Lower bounds from smaller clusters, for charges (+3, −1, −1, −1) of masses (10, 10, 5, 1) in a plane

Four point charges move in a continuous plane, with H = Σ pᵢ²/2mᵢ + Σᵢ<ⱼ qᵢqⱼ/rᵢⱼ and ħ = 1. Particles 1 to 4 have charges +3, −1, −1, −1 and masses 10, 10, 5, 1. E is the bottom of the spectrum, at zero total momentum. Labels such as 12 name groups of particles. Bound E by splitting H.

Bounds are rounded outwards (lower ones down, upper ones up). Gaps, and percentages of them, come from the printed numbers.

If H is split into pieces, E is at least the sum of their ground energies. An attraction −g/r with kinetic energy νk²/2, where the momentum k is conjugate to the separation, has the ground energy −2g²/ν. An isolated pair has ν = 1/mᵢ + 1/mⱼ:
attracting pairs | g | ν | energy alone
12 | 3 | 0.2 | −90
13 | 3 | 0.3 | −60
14 | 3 | 1.1 | −16.36

Drop the repulsions (23, 24, 34) and divide each particle's kinetic energy equally among its attractions. Rounded down, the pairs get ν₁₂ = 2/15; ν₁₃ = 7/30; ν₁₄ = 31/30, so E ≥ −2[9/(2/15) + 9/(7/30) + 9/(31/30)] ≥ −229.57. Better, particle 1 gives all to 12. Then ν₁₂ = ν₁₃ = 0.2; ν₁₄ = 1, and E ≥ −2[2 × 9/0.2 + 9/1] = −198.00.

At zero total momentum p₁ can be eliminated, and any combination Σcₙpₙ with cⱼ − cᵢ = 1 (and c₁ = 0) is conjugate to the separation of i and j. A semidefinite program picks
k₁₂ = p₂ + 0.305p₃ + 0.398p₄, ν₁₂ = 0.1937
k₁₃ = 0.144p₂ + p₃ + 0.214p₄, ν₁₃ = 0.281
k₁₄ = 0.013p₂ + 0.015p₃ + p₄, ν₁₄ = 1.055
To three decimals, Σνk² is 0.2p₂² + 0.299p₃² + 1.099p₄² + 0.199p₂·p₃ + 0.199p₂·p₄ + 0.199p₃·p₄, and twice the kinetic energy is 0.2p₂² + 0.3p₃² + 1.1p₄² + 0.2p₂·p₃ + 0.2p₂·p₄ + 0.2p₃·p₄. Unrounded, the latter minus the former is positive semidefinite. So E ≥ −2[9/0.1937 + 9/0.281 + 9/1.055] ≥ −174.05.

A triple can also keep part of a repulsion. Each takes a positive part of the kinetic form, which fixes its three ν (rounded here, with their shares of the isolated values; the rest of each is spent in triples that lack that pair). Its energy is at least inf (hφ)/φ for its Hamiltonian h and any φ > 0 (Barta). Here log φ is a polynomial of 255 terms in compactified distances, and Bernstein expansions verify the infimum. With optimized shares:
123: potential −2.73/r₁₂ − 2.64/r₁₃ + 1/r₂₃, with ν₁₂ = 0.1816 (91%), ν₁₃ = 0.2603 (87%), ν₂₃ = 0.2533 (84%). Its pair 12 alone would have −82.08, and the triple is above −112.059.
124: potential −0.27/r₁₂ − 1.47/r₁₄ + 1/r₂₄, with ν₁₂ = 0.01819 (9.1%), ν₁₄ = 0.47448 (43%), ν₂₄ = 0.43812 (40%). Its pair 14 alone would have −9.108, and the triple is above −9.431.
134: potential −0.36/r₁₃ − 1.53/r₁₄ + 1/r₃₄, with ν₁₃ = 0.03912 (13%), ν₁₄ = 0.59733 (54%), ν₃₄ = 0.56111 (47%). Its pair 14 alone would have −7.838, and the triple is above −7.982.
So E ≥ −112.059 − 9.431 − 7.982 ≥ −129.48.

From above, 200 correlated Gaussians give E ≤ −128.31, in ball arithmetic. Relative to that energy:
pieces | E ≥ | gap | seconds
pairs, equal shares | −229.57 | 79% | –
pairs, tuned shares | −198.00 | 54% | –
pairs, mixed momenta | −174.05 | 36% | 0.04
triples | −129.48 | 0.91% | 66
Thus −129.48 ≤ E ≤ −128.31, from the row for triples. Triples close 97% of the gap that pairs leave.

The rest is uncertified. The triples' own trial energies add up to −128.52, so up to about 82% of their gap comes from bounding them, and the rest from the splitting. With the repulsions dropped, the best triples would give about −172. In the Gaussian state the repulsion is 25.1 (23), 4.28 (24) and 4.10 (34), or 73% of the pairs' gap of 45.74. Each triple's mean in that state exceeds its bound. The last column is the loss, relative to |E|, of the best splitting without that triple and its copies.
triple | mean | excess, over all copies | loss without it
123 | −111.622 | 0.437 | 23%
124 | −9.007 | 0.424 | 4.8%
134 | −7.688 | 0.294 | 4.3%

The relaxations' optimal ⟨1/r⟩, beside the Gaussian state's:
pairs | coupling | pairs' optimum | triples' optimum | Gaussians
12 | −3 | 62.0 | 58 | 57.7
13 | −3 | 42.7 | 34 | 34.6
14 | −3 | 11.4 | 4.6 | 4.43
23 | +1 | dropped | 25 | 25.1
24 | +1 | dropped | 4.3 | 4.28
34 | +1 | dropped | 4.0 | 4.10